Rydberg blockade on a 36-site patch of the square lattice, at detuning Δ = 0

36 atoms sit on a square grid of spacing 1 (dots are empty):
  .  .  .  1  2  .  .  .
  .  .  .  3  4  5  .  .
  .  6  7  8  9 10  .  .
 11 12 13 14 15 16 17 18
 19 20 21 22 23 24 25 26
  .  . 27 28 29 30 31  .
  .  . 32 33 34  .  .  .
  .  .  . 35 36  .  .  .
A radius of 1.2 blockades 56 pairs. No such pair may be doubly excited. In units of half the Rabi frequency, H = −Σ σˣᵢ − Δk on the allowed configurations, where k counts excited atoms and Δ = 0. Bound the lowest energy E₀.

Bounds, including those on Hψ/ψ, ⟨k⟩ and the cliques' levels, are rounded outwards (lower ones down, upper ones up). Widths come from the printed bounds.

Keeping the blockade only inside the cliques {1,3}, {2,4}, {5,10}, {6,7}, {8,9}, {11,19}, {12,13}, {14,15}, {16,24}, {17,18}, {20,21}, {22,23}, {25,26}, {27,32}, {28,29}, {30,31}, {33,34}, {35,36} enlarges the space, which can only lower the energy. Each clique is then a superatom whose drive grows as √size, with lowest level −√2 > −1.415, so E₀ ≥ −18×1.415 = −25.47. Keeping it inside the larger parts {1…18} and {19…36}, with 4150 and 4150 states, certified diagonalization gives E₀ ≥ −10.550 − 10.550 = −21.1.

Off-diagonal elements are ≤ 0, so E₀ ≥ min Hψ/ψ for any ψ > 0 (Barta). The N(k) configurations with k excitations leave at most F(k) atoms free to be excited. Take ψ = 0.71ᵏ. Then Hψ/ψ (last column) is lowest for an excited set that leaves the most free:
k | N | F | −k/0.71 − 0.71F ≥
0 | 1 | 36 | −25.56
1 | 36 | 33 | −24.84
2 | 574 | 31 | −24.83
3 | 5368 | 29 | −24.82
4 | 32,882 | 27 | −24.81
5 | 139,612 | 24 | −24.09
6 | 424,324 | 22 | −24.08
7 | 940,724 | 20 | −24.06
8 | 1,537,313 | 18 | −24.05
9 | 1,860,516 | 16 | −24.04
10 | 1,668,024 | 14 | −24.03
11 | 1,103,952 | 12 | −24.02
12 | 535,412 | 10 | −24.01
13 | 188,044 | 9 | −24.7
14 | 46,980 | 7 | −24.69
15 | 8128 | 5 | −24.68
16 | 931 | 3 | −24.67
17 | 64 | 1 | −24.66
18 | 2 | 0 | −25.36
So this ψ gives E₀ ≥ −25.56. From above, ψ = 0.65ᵏ weights the rows by N×0.4225ᵏ, mostly k = 3 (3.7%), k = 4 (9.6%), k = 5 (17.3%), k = 6 (22.2%), k = 7 (20.8%), k = 8 (14.3%), k = 9 (7.3%) and k = 10 (2.8%). The unrounded weights give ⟨k⟩ ≥ 6.353, so E₀ ≤ −(2/0.65)⟨k⟩ ≤ −19.54.

Now let ψ be any function of k. Barta gives E₀ ≥ −24.08 if every ratio r(k) = ψ(k+1)/ψ(k) has F(k)r(k) ≤ 24.08 − k/r(k−1). Rounding each down:
  r(0) = 24.08/36 → 0.66888
  r(1) = (24.08 − 1/0.66888)/33 → 0.68439
  r(2) = (24.08 − 2/0.68439)/31 → 0.6825
  r(3) = (24.08 − 3/0.6825)/29 → 0.67877
  then 0.67359, 0.69404, 0.70158, 0.70512, 0.70746, 0.7099, 0.71382, 0.72249, 0.74707, 0.74207, 0.74483, 0.78823, 1.26045, 10.59275
and finally 24.08 − 18/10.59275 ≈ 22 ≥ 0. This is a tridiagonal eigenproblem with squared off-diagonals (k+1)F(k) = 36, 66, 93, 116, 135, 144, 154, 160, 162, 160, 154, 144, 130, 126, 105, 80, 51, 18. Rayleigh's upper bound replaces F(k) by its mean (k+1)N(k+1)/N(k), giving 36, 63.8, 84.2, 98.0, 106, 109, 109, 105, 98.0, 89.7, 80.1, 69.8, 59.4, 49.0, 38.9, 29.3, 19.9, 10.1.

Barta's and Rayleigh's bounds, each optimized separately, with parameters counted after symmetry and widths relative to the 19.58 that driving provably gains:
  ψ(k), from the two tridiagonal eigenvalues (18 parameters): [−24.08, −19.58], 23%
The larger parts do better from below, and narrow that to [−21.1, −19.58], 7.8%.

Elsewhere ψ(k) gives [−7.91, −7.47] at Δ = −4, [−47.56, −40.92] at Δ = 2 and [−360.92, −360.50] at Δ = 20. For large Δ the ends approach −18Δ − 18/Δ and −18Δ − 10.1/Δ.